Barta and Temple with polynomials for a linear-plus-quadratic potential in a disc

(a) A particle in the unit disc, with ψ = 0 on the boundary, has H = −∇² + V with V = 4r + 8r² (ħ²/2m = 1). E₀ is its lowest energy with angular momentum ℓ = 1. Enclose E₀.
(b) As in (a), with V = 4r + 20r².

Bounds are rounded outwards (lower ones down, upper ones up), the second level without V is rounded down, and energy variances are rounded up. Gaps and percentages come from the rounded numbers as printed.

(a) Writing ψ = re^(iθ)f(r) makes f a radial function in 4 dimensions, with ∇²f = f″ + 3f′/r and weight r³.

If f > 0 inside, Barta's inequality gives E₀ ≥ inf U, where U = Hf/f.

For f = (1 − r)(1 − 3r/5) = 1 − 8r/5 + 3r²/5, Hf = 24/(5r) − 24/5 + 4r + 8r²/5 − 52r³/5 + 24r⁴/5, and
  r(5 − 3r)(U − 141/8) = 24 − 705r/8 + 583r²/8 + 28r³ − 24r⁴ = (r − 1/2)²[(1 − r)(20 + 24r) + 3/8] + (125/2)(r − 11/20)² ≥ 0
so E₀ ≥ 141/8 = 17.625.

Without V the second level of this sector is j² > 49, with j the second zero of the Bessel function of order 1. As
  V = 4r + 8r² ≥ 0
H's second level is E₁ ≥ 49 = ρ. If E₁ ≥ ρ, then (H − E₀)(H − ρ) ≥ 0, so a state of mean energy η < ρ and variance σ² gives Temple's bounds η − σ²/(ρ − η) ≤ E₀ ≤ η.

For f = 1 − 2r/3 − r² + 2r³/3, (H − 20)f = 2/r − 12 + 22r/3 + 76r²/3 − 68r³/3 − 16r⁴/3 + 16r⁵/3. Averaging over the normalized measure, ⟨rⁿ⟩ = 4/(n + 4). Then
  ‖f‖² = ⟨1 − 4r/3 − 14r²/9 + 8r³/3 + r⁴/9 − 4r⁵/3 + 4r⁶/9⟩ = 1 − 16/15 − 28/27 + 32/21 + 1/18 − 16/27 + 8/45 = 23/378
  (f, (H − 20)f) = ⟨2/r − 40/3 + 40r/3 + 304r²/9 − 494r³/9 − 32r⁴/3 + 436r⁵/9 − 40r⁶/3 − 80r⁷/9 + 32r⁸/9⟩ = 8/3 − 40/3 + 32/3 + 608/27 − 1976/63 − 16/3 + 1744/81 − 16/3 − 320/99 + 32/27 = −184/6237
  ‖(H − 20)f‖² = ⟨4/r² − 48/r + 520/3 − 224r/3 − 5804r²/9 + 8048r³/9 + 1376r⁴/3 − 4064r⁵/3 + 2896r⁶/9 + 512r⁷ − 640r⁸/3 − 512r⁹/9 + 256r¹⁰/9⟩ = 8 − 64 + 520/3 − 896/15 − 11608/27 + 32192/63 + 688/3 − 16256/27 + 5792/45 + 2048/11 − 640/9 − 2048/117 + 512/63 = 2072/6435
so η = 20 + (−184/6237)/(23/378) = 644/33 and σ² = (2072/6435)/(23/378) − (16/33)² < 5.06. Thus E₀ ≥ 644/33 − 5.06/(49 − 644/33) > 19.343.

So 19.343 ≤ E₀ ≤ 19.516, a gap of 1.2% of the kinetic energy (14.8). Numerically (uncertified) E₀ ≈ 19.4289. On the same scale the lower bounds 17.625 and 19.343 miss it by 12% and 0.58%, and the upper by 0.59%.

(b) For f = (1 − r)(1 − 3r/5) = 1 − 8r/5 + 3r²/5, Hf = 24/(5r) − 24/5 + 4r + 68r²/5 − 148r³/5 + 12r⁴, and
  r(5 − 3r)(U − 61/3) = 24 − 305r/3 + 81r² + 88r³ − 60r⁴ = (r − 1/2)²[(1 − r)(32 + 60r) + 23/6] + (529/6)(r − 19/46)² ≥ 0
so E₀ ≥ 61/3 > 20.33.

As
  V = 4r + 20r² ≥ 0
H's second level is E₁ ≥ 49 = ρ.

For f = 1 − r/2 − 3r²/2 + r³, (H − 23)f = 3/(2r) − 11 + r/2 + 105r²/2 − 39r³ − 26r⁴ + 20r⁵. Averaging over the normalized measure, ⟨rⁿ⟩ = 4/(n + 4). Then
  ‖f‖² = ⟨1 − r − 11r²/4 + 7r³/2 + 5r⁴/4 − 3r⁵ + r⁶⟩ = 1 − 4/5 − 11/6 + 2 + 5/8 − 4/3 + 2/5 = 7/120
  (f, (H − 23)f) = ⟨3/(2r) − 47/4 + 15r/4 + 281r²/4 − 77r³ − 339r⁴/4 + 144r⁵ − 10r⁶ − 56r⁷ + 20r⁸⟩ = 2 − 47/4 + 3 + 281/6 − 44 − 339/8 + 64 − 4 − 224/11 + 20/3 = 1/88
  ‖(H − 23)f‖² = ⟨9/(4r²) − 33/r + 245/2 + 293r/2 − 5087r²/4 + 1665r³/2 + 13397r⁴/4 − 4561r⁵ − 1189r⁶ + 4128r⁷ − 884r⁸ − 1040r⁹ + 400r¹⁰⟩ = 9/2 − 44 + 245/2 + 586/5 − 5087/6 + 3330/7 + 13397/8 − 18244/9 − 2378/5 + 16512/11 − 884/3 − 320 + 800/7 = 2791/3960
so η = 23 + (1/88)/(7/120) = 1786/77 and σ² = (2791/3960)/(7/120) − (15/77)² < 12.1. Thus E₀ ≥ 1786/77 − 12.1/(49 − 1786/77) > 22.72.

So 22.72 ≤ E₀ ≤ 23.20, a gap of 3.2% of the kinetic energy (15.2). Numerically (uncertified) E₀ ≈ 23.034. On the same scale the lower bounds 20.33 and 22.72 miss it by 18% and 2.1%, and the upper by 1.1%.